Two electrons in a box with a barrier, in one dimension

Two electrons (ħ = m = 1) move in the continuum between hard walls at x = ±6, in the potential v(x) = 2χ[0.25, 0.75], where χ is 1 on its interval and 0 elsewhere. They have the softened Coulomb repulsion w(r) = 1/√(r² + 1). E is the lowest singlet, and E′ the lowest triplet.

Bounds, including those on w, one-electron levels and Onsager's cost, are rounded outwards (lower ones down, upper ones up). Tabulated gaps come from the printed numbers.

The lowest one-electron levels are:
orbital | free wavenumber | energy to first order in v | certified at least
1 | (1/12)π | 0.034 + 0.164 | 0.099
2 | (1/6)π | 0.137 + 0.012 | 0.149
3 | (1/4)π | 0.308 + 0.141 | 0.409
4 | (1/3)π | 0.548 + 0.044 | 0.592
Dropping w gives E ≥ 2 × 0.099 = 0.198, and w ≥ w(12) ≥ 0.083 raises that to 0.281.

Onsager: w is positive definite, so the two electrons with countercharges 0.8 and 0.6 at −3 and 3.25 have energy ≥ 0, self-terms included. In place of their repulsion, v gains 0.8w(|x + 3|) + 0.6w(|x − 3.25|), at a cost of ½(2 + 0.8² + 0.6²)w(0) + 0.48w(6.25) ≤ 1.576. The new levels give E ≥ 2 × 0.701 − 1.576 = −0.174, worse than dropping w.

A preliminary trial state gives E ≤ 0.44. Bazley's inequality w ≥ P[P(w + c)⁻¹P]⁻¹P − c holds for any projection P and shift c > 0. If P keeps the orbital products with energy under the cutoff 0.44 + c, all others stay at or above 0.44, and a finite matrix gives the bound. For the orbitals (1,1) alone, ⟨w⟩ ≈ 0.549 would become 1/1.555 − 0.2 ≈ 0.443 at c = 0.2. The cutoff 0.64 keeps five singlets and gives 0.430. The final trial state's main configurations in the first eight orbitals have these uncertified weights.
orbitals | energy | in that matrix's lowest state | in the final trial state
(1,2) | 0.099 + 0.149 = 0.248 | 0.5459 | 0.5435
(1,1) | 2 × 0.099 = 0.198 | 0.2455 | 0.2446
(2,2) | 2 × 0.149 = 0.298 | 0.1796 | 0.1793
(1,3) | 0.099 + 0.409 = 0.508 | 0.0203 | 0.0199
(2,3) | 0.149 + 0.409 = 0.558 | 0.0087 | 0.0090
(1,4) | 0.099 + 0.592 = 0.691 | left out | 0.0031
(2,4) | 0.149 + 0.592 = 0.741 | left out | 0.0004
all others | – | under 0.0005 | 0.0002

Rayleigh–Ritz gives upper bounds, and gaps are relative to w's effect, 0.233.
c | cutoff | states | lower | upper | gap | time
0.2 | 0.64 | 5 | 0.4307 | 0.4332 | 1.1% | 30 ms
1 | 1.44 | 14 | 0.431093 | 0.431126 | 0.014% | 40 ms
3 | 3.44 | 36 | 0.4311004 | 0.4311102 | 0.0042% | 40 ms
So 0.4311004 ≤ E ≤ 0.4311102. Even without w, the enclosures of the orbital energies would leave a gap of 1.8×10⁻⁵. The trial state has ⟨w⟩ ≈ 0.176 and largest natural occupations 1.1245, 0.8738, 0.0016, under 0.0001.

The same method encloses the other state.
state | bound without w | main orbitals and weight | lower | upper | minus E
lowest triplet | 0.248 | (1,2), 97% | 0.431960 | 0.431971 | [0.0008498, 0.0008706]

Other repulsions give:
w | E | E′ − E
0.1/√(r² + 1) | [0.24644, 0.24647] | [0.02176, 0.02181]
0.25/√(r² + 1) | [0.28849, 0.28852] | [0.00819, 0.00824]
0.5/√(r² + 1) | [0.33986, 0.33988] | [0.00311, 0.00315]
1.5/√(r² + 1) | [0.51685, 0.51687] | [0.00029, 0.00033]